Where are the electrons of Am⁶⁹⁺?

Am⁶⁹⁺ (iron-like americium) has 26 electrons and a fixed nucleus, with H = Σᵢ(−½∇ᵢ² − 95/rᵢ) + W (continuum, nonrelativistic, atomic units), where W sums 1/rᵢⱼ over 325 pairs. Let n count the electrons within R of the nucleus. Bound ⟨n⟩ in an exact ground state, of energy E, for R = 0.021, 0.076, 0.11 and 0.23 bohr.

Bounds are rounded outwards (lower ones down, upper ones up). The gap and percentages come from the printed numbers.

The Hartree–Fock determinant [Ar] 3d⁸ ³F gives E ≤ −23074. So for any number t, a lower bound L on H + tn gives, in the ground state, t⟨n⟩ ≥ L − E ≥ L + 23074. Smearing the 26 electrons to Gaussians of width s lowers their repulsion, and their difference from a screening charge (charges q shaped like exp(−r²/a²)) has a positive Coulomb energy. Dropping that square gives Onsager's inequality W ≥ Σᵢu(rᵢ) − D, with u(r) = maxₛ[Σq erf(r/√(a² + s²))/r − 1/(√(2π)s)] and D = ΣΣqq′/√(π(a² + a′²)). That leaves independent electrons, whose lowest levels we add up. At t = 0, (q, a) = (1.6, 0.015), (5.2, 0.041), (9.2, 0.094), (10, 0.15) gives D ≤ 2955.82 (the unrounded sum of self-energies near 68.1, 263, 359, 266 and cross terms near 215, 174, 120, 526, 377, 586). At a few radii, with one term for each Gaussian and the smeared electron's self-energy last, adding the terms as rounded:

r | best s | u(r) | screened charge 95 − ru
0.01 | 0.011 | 88 + 136 + 109 + 75 − 36 = 372 | 91.3
0.02 | 0.014 | 67 + 126 + 108 + 74 − 28 = 347 | 88.1
0.05 | 0.023 | 31.7 + 90.2 + 98.4 + 71.8 − 17.3 = 274.8 | 81.3
0.1 | 0.038 | 16.0 + 51.4 + 77.0 + 63.9 − 10.5 = 197.8 | 75.2
0.2 | 0.074 | 8.0 + 26.0 + 45.2 + 45.5 − 5.4 = 119.3 | 71.1

Lower bounds on the filled levels of −½∇² − 95/r + u are 1s² −4155.94, 2s² −874.03, 2p⁶ −855.21, 3s² −339.29, 3p⁶ −330.54, 3d⁸ −314.60, so E ≥ −20369.82 − 2955.82 ≥ −23326. That gap, 252 or 1.1% of the upper bound's size, gets divided by t, so t can't be small, while a large t distorts the atom.

The term tn is a barrier of radius R for t > 0, which bounds the count from below, and a well for t < 0, which bounds it from above. The screening is refitted each time. The table has the best t tried from a round series, and, if that gives information, a smaller and a larger one (or two smaller ones for the well at R = 0.23, where the deepest tried was best).

R | t | L | count
0.021 | 700 | −21989 | ≥ 1.5
0.021 | 1500 | −20584 | ≥ 1.6
0.021 | 3000 | −18399 | ≥ 1.5
0.021 | −700 | −24773 | ≤ 2.5
0.021 | −1500 | −26577 | ≤ 2.4
0.021 | −3000 | −30535 | ≤ 2.5
0.076 | 150 | −21866 | ≥ 8.0
0.076 | 300 | −20514 | ≥ 8.5
0.076 | 700 | −17655 | ≥ 7.7
0.076 | −150 | −24905 | ≤ 12.3
0.076 | −300 | −26651 | ≤ 12.0
0.076 | −700 | −32252 | ≤ 13.2
0.11 | 100 | −21959 | ≥ 11.1
0.11 | 200 | −20716 | ≥ 11.7
0.11 | 500 | −17438 | ≥ 11.2
0.11 | −70 | −24372 | ≤ 18.6
0.11 | −150 | −25701 | ≤ 17.6
0.11 | −300 | −28478 | ≤ 18.1
0.23 | 70 | −21597 | ≥ 21.1
0.23 | 150 | −19754 | ≥ 22.1
0.23 | 300 | −17410 | ≥ 18.8
0.23 | −300 | −30985 | ≤ 26.4 (no information)
0.23 | −700 | −41320 | ≤ 26.1 (no information)
0.23 | −1500 | −62066 | ≤ 25.995

For the barrier of height 300 and radius 0.076, (q, a) = (1.7, 0.016), (4.1, 0.042), (8.8, 0.099), (11.4, 0.16) gives D ≤ 2646.19 and, per electron, the lower bounds 1s² −3887.39, 2s² −706.93, 2p⁶ −650.84, 3s² −310.00, 3p⁶ −301.77, 3d⁸ −292.88, so H + tn ≥ −17867.34 − 2646.19 ≥ −20514. Hence ⟨n⟩ ≥ (−20514 + 23074)/300 ≥ 8.5.

For the well of depth 300 and radius 0.076, (q, a) = (1.6, 0.015), (5.9, 0.043), (8.6, 0.077), (9.9, 0.13) gives D ≤ 3409.78 and, per electron, the lower bounds 1s² −4419.78, 2p⁶ −1083.22, 2s² −1072.08, 3d¹⁰ −364.54, 3s² −358.09, 3p⁴ −349.13, so H + tn ≥ −23241.14 − 3409.78 ≥ −26651. Hence ⟨n⟩ ≤ (−26651 + 23074)/(−300) ≤ 12.0.

Taking the best rows, and that the count lies between 0 and 26:

R | subshells with ⟨r⟩ < R | determinant's count | certified count | enclosed charge 95 − ⟨n⟩
0.021 | 1s | 2.0 | 1.6 to 2.4 | 92.6 to 93.4
0.076 | 1s 2s 2p | 10.0 | 8.5 to 12.0 | 83.0 to 86.5
0.11 | 1s 2s 2p | 14.3 | 11.7 to 17.6 | 77.4 to 83.3
0.23 | 1s 2s 2p 3s 3p 3d | 25.0 | 22.1 to 25.995 | 69.005 to 72.9

The intervals span 40%, 35%, 41% and 16% of the determinant's counts. On average at most 3.9 electrons lie beyond 0.23 bohr, and at least 0.005 do.